H₄³⁺ as a chain of two pairs: a lower bound from the local energy, built term by term

An electron moves around these fixed nuclei, with positions (x, y, z) in bohr:
  1: charge 1 at (0, 0, −2.8)
  2: charge 1 at (0, 0, −1.2)
  3: charge 1 at (0, 0, 1.2)
  4: charge 1 at (0, 0, 2.8)
E is the ground-state energy. In atomic units, without the constant repulsion between the nuclei, H = −∇²/2 + V, where V is the sum over the nuclei of −(charge)/(distance from the nucleus). Write Δ for ∇².
A variational calculation with many Gaussians gives E ≈ −1.8530 (computed). The task is to prove a lower bound without a basis set.

Terms that are alike share a coefficient, and are written as sums:
  Σ is over all the nuclei
  Σ_A is over nuclei 1 and 4
  Σ_B is over nuclei 2 and 3
  Σ_K is over the pairs (1, 2) and (4, 3), 1.6 apart
  Σ_L is over the pair (2, 3), 2.4 apart
Inside a sum, a is the electron's distance from the first nucleus and b from the second. So |∇a| = 1 and Δa = 2/a, and c = ∇a·∇b is the cosine of the angle between the directions to the two nuclei. Also r² = x² + y² + z².

The local energy of φ = exp(−S) is
  W = Hφ/φ = V + ΔS/2 − |∇S|²/2.
For any state ψ, integration by parts gives ⟨ψ|H − W|ψ⟩ = ∫|∇ψ − ψ∇φ/φ|²/2 ≥ 0, so E ≥ inf W (Barta's inequality). Here S must be finite inside the region. It may have cusps, but no kink across a surface, which would add a delta function to W. W is concave in the coefficients of S, so optimizing them is a convex problem with one constraint for each configuration, and only a few constraints are active. Adding a multiple of f to S changes W at the rate Δf/2 − ∇S·∇f. It can raise the best bound by at most its coefficient times the sum of these rates, weighted by the active constraints' Lagrange multipliers. Limits are for ε → 0⁺. Where W diverges, the constraint is that its leading coefficient is not negative, and the rates are those of that coefficient. The rates use the printed coefficients. Multipliers and optimized values are only computed. The multipliers add up to 1, apart from those where W diverges, and negligible ones are left out. “Proved” means that W ≥ the bound was verified for all configurations by interval arithmetic on boxes, with 1/r as a coordinate far away, and with each pole bounded through its coefficient. Proved bounds are rounded down, and the gaps and their percentages come from the bounds and E as printed.

Start with S = α Σ_A(a) + β Σ_B(a), a product of orbitals on all the nuclei. W's poles at the nuclei must not be negative, so α ≥ 1 and β ≥ 1. But far away all the ∇a are parallel, so |∇S|² tends to at least 16, and the best bound is only −8. S needs each cusp only near its own nucleus.

Each new term comes from a scan of simple ones, with additive constants sized from the variational calculation. Every candidate in turn is added, with all the coefficients roughly optimized, and one is picked by how close its bound comes to the computed E, with a penalty for a long formula. The other candidates shown are sampled afterwards, favouring those that gain, but leaving out any that beat it or nearly tie. Pairs of the candidates shown are tried too, though some may be skipped. A pair is kept only if it looks clearly better than those tried that include the term picked and have no tiny coefficient. The search also tries dropping a term that it added earlier, or changing any additive constant in it. These tries are reported only when they are adopted.

Round 1. About 120 candidates are tried for a term γf, including these:
  f = ln(2 Σ_A(exp(−a)) + Σ_B(exp(−a))).
  f = 1/Σ(a), for which, with m for the sum, ∇m = Σ((1)∇a), Δm = Σ(2/a) and Δf = 2|∇m|²/m³ − Δm/m².
  f = Σ_K(ln(a² + b²)), Δf = Σ_K(12/(a² + b²) − 4a²/(a² + b²)² − 4b²/(a² + b²)² − 8abc/(a² + b²)²).
  f = ln(0.5 Σ_A(exp(−a)) + Σ_B(exp(−a))).
With all the coefficients optimized again:
  f | best γ | bound
  ln(2 Σ_A(exp(−a)) + Σ_B(exp(−a))) | −1.3 | −1.980
  1/Σ(a) | −150 | −3.037
  Σ_K(ln(a² + b²)) | no gain (meaning under about 1% of what is left to gain)
  ln(0.5 Σ_A(exp(−a)) + Σ_B(exp(−a))) | −1.2 | −1.886
Keep ln(0.5 Σ_A(exp(−a)) + Σ_B(exp(−a))), so that S = α Σ_A(a) + β Σ_B(a) + γ ln(0.5 Σ_A(exp(−a)) + Σ_B(exp(−a))).
With γ = −1.23, β = −0.02 and α = 0.24, E ≥ −1.888 is proved, which leaves a gap of 0.035 to the computed E.
At the optimum, the active constraints are:
  (1) (0, 0, 0), 1.2 from nuclei 2 and 3: multiplier 0.42
  (2) (0.7, 0, 2.1), 0.99 from nucleus 4: multiplier 0.34
  (3) (0, 0, 3.5), 0.70 from nucleus 4: multiplier 0.24
  (4) (ε, 0, 1.2), on nucleus 3: εW → β − 0.833γ − 1 (to three digits), multiplier 0.034

Round 2. About 110 candidates are tried for a term δf, including these:
  f = Σ_L(1/(a + b)), Δf = Σ_L(−2/(a(a + b)²) − 2/(b(a + b)²) + 4(1 + c)/(a + b)³).
  f = Σ_L(1/(5 + ab)), Δf = Σ_L(−2a/(b(5 + ab)²) − 2b/(a(5 + ab)²) − 2c/(5 + ab)² + 2a²/(5 + ab)³ + 2b²/(5 + ab)³ + 4abc/(5 + ab)³).
  f = z²/√(5 + r²), Δf = −7z²/((5 + r²)√(5 + r²)) + 3r²z²/((5 + r²)²√(5 + r²)) + 2/√(5 + r²).
  f = Σ_K((a − b)³), Δf = Σ_K(−6a²/b + 30a + 6b²/a − 30b − 12ac + 12bc).
  f = Σ_A(ln(5 + a²)), Δf = Σ_A(6/(5 + a²) − 4a²/(5 + a²)²).
  f = z²/(5 + r²)², Δf = 2/(5 + r²)² − 28z²/(5 + r²)³ + 24r²z²/(5 + r²)⁴.
With all the coefficients optimized again:
  f | rates at (1), (2), (3), (4) | weighted sum | best δ | bound
  Σ_L(1/(a + b)) | −0.29, 0.056, 0.067, −0.17 | −0.092 | −0.097 | −1.880
  Σ_L(1/(5 + ab)) | −0.024, 0.021, 0.045, −0.096 | 0.0046 | 0.44 | −1.886
  z²/√(5 + r²) | 0.45, −0.38, −2.0, 0 | −0.42 | −0.079 | −1.872
  Σ_K((a − b)³) | −7.3, −1.2, 7.2, −7.7 | −2.0 | −0.0017 | −1.885
  Σ_A(ln(5 + a²)) | 0.28, 0.19, −0.36, 0 | 0.096 | 0.26 | −1.867
  z²/(5 + r²)² | 0.040, −0.016, 0.0068, 0 | 0.013 | 0.46 | −1.884
Keep Σ_A(ln(5 + a²)), so that S = α Σ_A(a) + β Σ_B(a) + γ ln(0.5 Σ_A(exp(−a)) + Σ_B(exp(−a))) + δ Σ_A(ln(5 + a²)).
With δ = 0.26, γ = −1.22, β = −0.015 and α = 0.16, E ≥ −1.868 is proved, which leaves a gap of 0.015.
At the optimum, the active constraints are:
  (1) (1.06, 0, 1.67), 1.2 from nucleus 3: multiplier 0.77
  (2) (0, 0, 0), 1.2 from nuclei 2 and 3: multiplier 0.21
  (3) (0, 0, 2.94), 0.14 from nucleus 4: multiplier 0.02
  (4) (ε, 0, 1.2), on nucleus 3: εW → β − 0.833γ − 1 (to three digits), multiplier 0.23

Round 3. About 110 candidates are tried for a term ηf, including these:
  f = Σ_L(ab/(a + b)), Δf = Σ_L(2a/(b(a + b)) + 2b/(a(a + b)) + 2c/(a + b) − 2a(2 + c)/(a + b)² − 2b(2 + c)/(a + b)² + 4ab(1 + c)/(a + b)³).
  f = ln(Σ(exp(−a))), for which, with m for the sum, ∇m = Σ((−exp(−a))∇a), Δm = Σ((1 − 2/a) exp(−a)) and Δf = Δm/m − |∇m|²/m².
  f = Σ_K(b/(3 + a)), Δf = Σ_K(2/(b(3 + a)) − 2b/(a(3 + a)²) − 2c/(3 + a)² + 2b/(3 + a)³).
  f = Σ_B(1/(1 + a²)), Δf = Σ_B(8a²/(1 + a²)³ − 6/(1 + a²)²).
  f = Σ_B(√(0.5 + a²)), Δf = Σ_B(3/√(0.5 + a²) − a²/((0.5 + a²)√(0.5 + a²))).
  f = ln(Σ(exp(−2a))), for which, with m for the sum, ∇m = Σ((−2 exp(−2a))∇a), Δm = Σ((4 − 4/a) exp(−2a)) and Δf = Δm/m − |∇m|²/m².
With all the coefficients optimized again:
  f | rates at (1), (2), (3), (4) | weighted sum | best η | bound
  Σ_L(ab/(a + b)) | −0.286, 0, −0.657, 1.00 | −0.0034 | no gain
  ln(Σ(exp(−a))) | 0.409, −0.253, −4.33, −0.763 | −0.00029 | no gain
  Σ_K(b/(3 + a)) | −0.12, 0.21, −1.4, 0.22 | −0.026 | −0.094 | −1.8656
  Σ_B(1/(1 + a²)) | 0.43, −0.21, 0.39, 0 | 0.29 | 0.017 | −1.8640
  Σ_B(√(0.5 + a²)) | −0.53, 1.6, −2.3, 0 | −0.12 | −0.016 | −1.8658
  ln(Σ(exp(−2a))) | 1.1, 0.37, −11, −1.9 | 0.27 | 0.0085 | −1.8658
Keep Σ_B(1/(1 + a²)), so that S = α Σ_A(a) + β Σ_B(a) + γ ln(0.5 Σ_A(exp(−a)) + Σ_B(exp(−a))) + δ Σ_A(ln(5 + a²)) + η Σ_B(1/(1 + a²)).
With η = 0.02, δ = 0.26, γ = −1.224, β = −0.01 and α = 0.1564, E ≥ −1.8645 is proved, which leaves a gap of 0.012.
At the optimum, the active constraints are:
  (1) (1.2, 0, 1.9), 1.4 from nucleus 3: multiplier 0.59
  (2) (0, 0, 0), 1.2 from nuclei 2 and 3: multiplier 0.2
  (3) (0.4, 0, 1.1), 0.41 from nucleus 3: multiplier 0.17
  (4) (0, 0, 3), 0.20 from nucleus 4: multiplier 0.04

Round 4. About 110 candidates are tried for a term ζf, including these:
  f = z²/(0.5 + r²), Δf = 2/(0.5 + r²) − 14z²/(0.5 + r²)² + 8r²z²/(0.5 + r²)³.
  f = Σ_A(√(0.5 + a²)), Δf = Σ_A(3/√(0.5 + a²) − a²/((0.5 + a²)√(0.5 + a²))).
  f = Σ_A(1/(5 + a²)), Δf = Σ_A(8a²/(5 + a²)³ − 6/(5 + a²)²).
  f = Σ_A(ln(0.3 + a)), Δf = Σ_A(2/(a(0.3 + a)) − 1/(0.3 + a)²).
  f = ln(Σ(1/(0.5 + a)⁴)), for which, with m for the sum, ∇m = Σ((−4/(0.5 + a)⁵)∇a), Δm = Σ(20/(0.5 + a)⁶ − 8/(a(0.5 + a)⁵)) and Δf = Δm/m − |∇m|²/m².
  f = ln(Σ(1/(3 + a²))), for which, with m for the sum, ∇m = Σ((−2a/(3 + a²)²)∇a), Δm = Σ(8a²/(3 + a²)³ − 6/(3 + a²)²) and Δf = Δm/m − |∇m|²/m².
With all the coefficients optimized again:
  f | rates at (1), (2), (3), (4) | weighted sum | best ζ | bound
  z²/(0.5 + r²) | 0.047, 2, −0.50, −0.27 | 0.33 | 0.0016 | −1.8637
  Σ_A(√(0.5 + a²)) | −0.47, 0.71, 0.52, 0.13 | −0.042 | −0.058 | −1.8633
  Σ_A(1/(5 + a²)) | 0.019, −0.0068, −0.00086, −0.079 | 0.0065 | 0.63 | −1.8616
  Σ_A(ln(0.3 + a)) | −0.315, 0.126, 0.000353, 4.53 | 0.021 | no gain
  ln(Σ(1/(0.5 + a)⁴)) | 1.9, 1.4, −3.1, −15 | 0.27 | no gain
  ln(Σ(1/(3 + a²))) | 0.23, −0.27, −0.30, −0.18 | 0.024 | 0.030 | −1.8638
Keep Σ_A(1/(5 + a²)), so that S = α Σ_A(a) + β Σ_B(a) + γ ln(0.5 Σ_A(exp(−a)) + Σ_B(exp(−a))) + δ Σ_A(ln(5 + a²)) + η Σ_B(1/(1 + a²)) + ζ Σ_A(1/(5 + a²)).
With ζ = 0.6, η = 0.02, δ = 0.36, γ = −1.235, β = −0.024 and α = 0.1544, E ≥ −1.8619 is proved, which leaves a gap of 0.0089.
At the optimum, the active constraints are:
  (1) (0, 0, 0), 1.2 from nuclei 2 and 3: multiplier 0.39
  (2) (1.6, 0, 1.9), 1.7 from nucleus 3: multiplier 0.36
  (3) (0, 0, 3.13), 0.33 from nucleus 4: multiplier 0.11
  (4) (0.5, 0, 2.2), 0.78 from nucleus 4: multiplier 0.09
  (5) (0.3, 0, 1.1), 0.32 from nucleus 3: multiplier 0.05

Round 5. About 100 candidates are tried for a term κf, including these:
  f = ln(Σ(a)), for which, with m for the sum, ∇m = Σ((1)∇a), Δm = Σ(2/a) and Δf = Δm/m − |∇m|²/m².
  f = Σ_L(1/(a + b)).
  f = ln(0.5 Σ_A(exp(−2a)) + Σ_B(exp(−2a))).
  f = Σ_A(ln(3 + a)), Δf = Σ_A(2/(a(3 + a)) − 1/(3 + a)²).
  f = 1/(0.5 + r²), Δf = 8r²/(0.5 + r²)³ − 6/(0.5 + r²)².
  f = Σ_A(ln(0.5 + a²)), Δf = Σ_A(6/(0.5 + a²) − 4a²/(0.5 + a²)²).
One more from the sample is left out, because its weighted sum of rates is unreliable.
With all the coefficients optimized again:
  f | rates at (1), (2), (3), (4), (5) | weighted sum | best κ | bound
  ln(Σ(a)) | 0.30, −0.24, −0.25, 0.056, 0.38 | 0.027 | 0.064 | −1.8610
  Σ_L(1/(a + b)) | −0.29, 0.077, 0.080, 0.039, −0.30 | −0.088 | −0.040 | −1.8603
  ln(0.5 Σ_A(exp(−2a)) + Σ_B(exp(−2a))) | 0.35, 1.7, −2.4, 0.13, −3.9 | 0.30 | 0.015 | −1.8595
  Σ_A(ln(3 + a)) | 0.0934, −0.193, 0.208, 0.208, 0.0606 | 0.012 | 0.15 | −1.8610
  1/(0.5 + r²) | −12, 0.14, 0.10, 0.095, −0.046 | −4.6 | −0.0012 | −1.8602
  Σ_A(ln(0.5 + a²)) | 0.27, −0.88, 2.1, 1.3, 0.089 | 0.14 | 0.0045 | −1.8613
Keep ln(0.5 Σ_A(exp(−2a)) + Σ_B(exp(−2a))), so that S = α Σ_A(a) + β Σ_B(a) + γ ln(0.5 Σ_A(exp(−a)) + Σ_B(exp(−a))) + δ Σ_A(ln(5 + a²)) + η Σ_B(1/(1 + a²)) + ζ Σ_A(1/(5 + a²)) + κ ln(0.5 Σ_A(exp(−2a)) + Σ_B(exp(−2a))).
With κ = 0.015, ζ = 0.8, η = 0.009, δ = 0.38, γ = −1.28, β = −0.036 and α = 0.1557, E ≥ −1.8597 is proved, which leaves a gap of 0.0067.

In all, S = 0.1557 Σ_A(a) − 0.036 Σ_B(a) − 1.28 ln(0.5 Σ_A(exp(−a)) + Σ_B(exp(−a))) + 0.38 Σ_A(ln(5 + a²)) + 0.009 Σ_B(1/(1 + a²)) + 0.8 Σ_A(1/(5 + a²)) + 0.015 ln(0.5 Σ_A(exp(−2a)) + Σ_B(exp(−2a)))
gives E ≥ −1.8597. The gap is 0.36% of the binding energy, −E.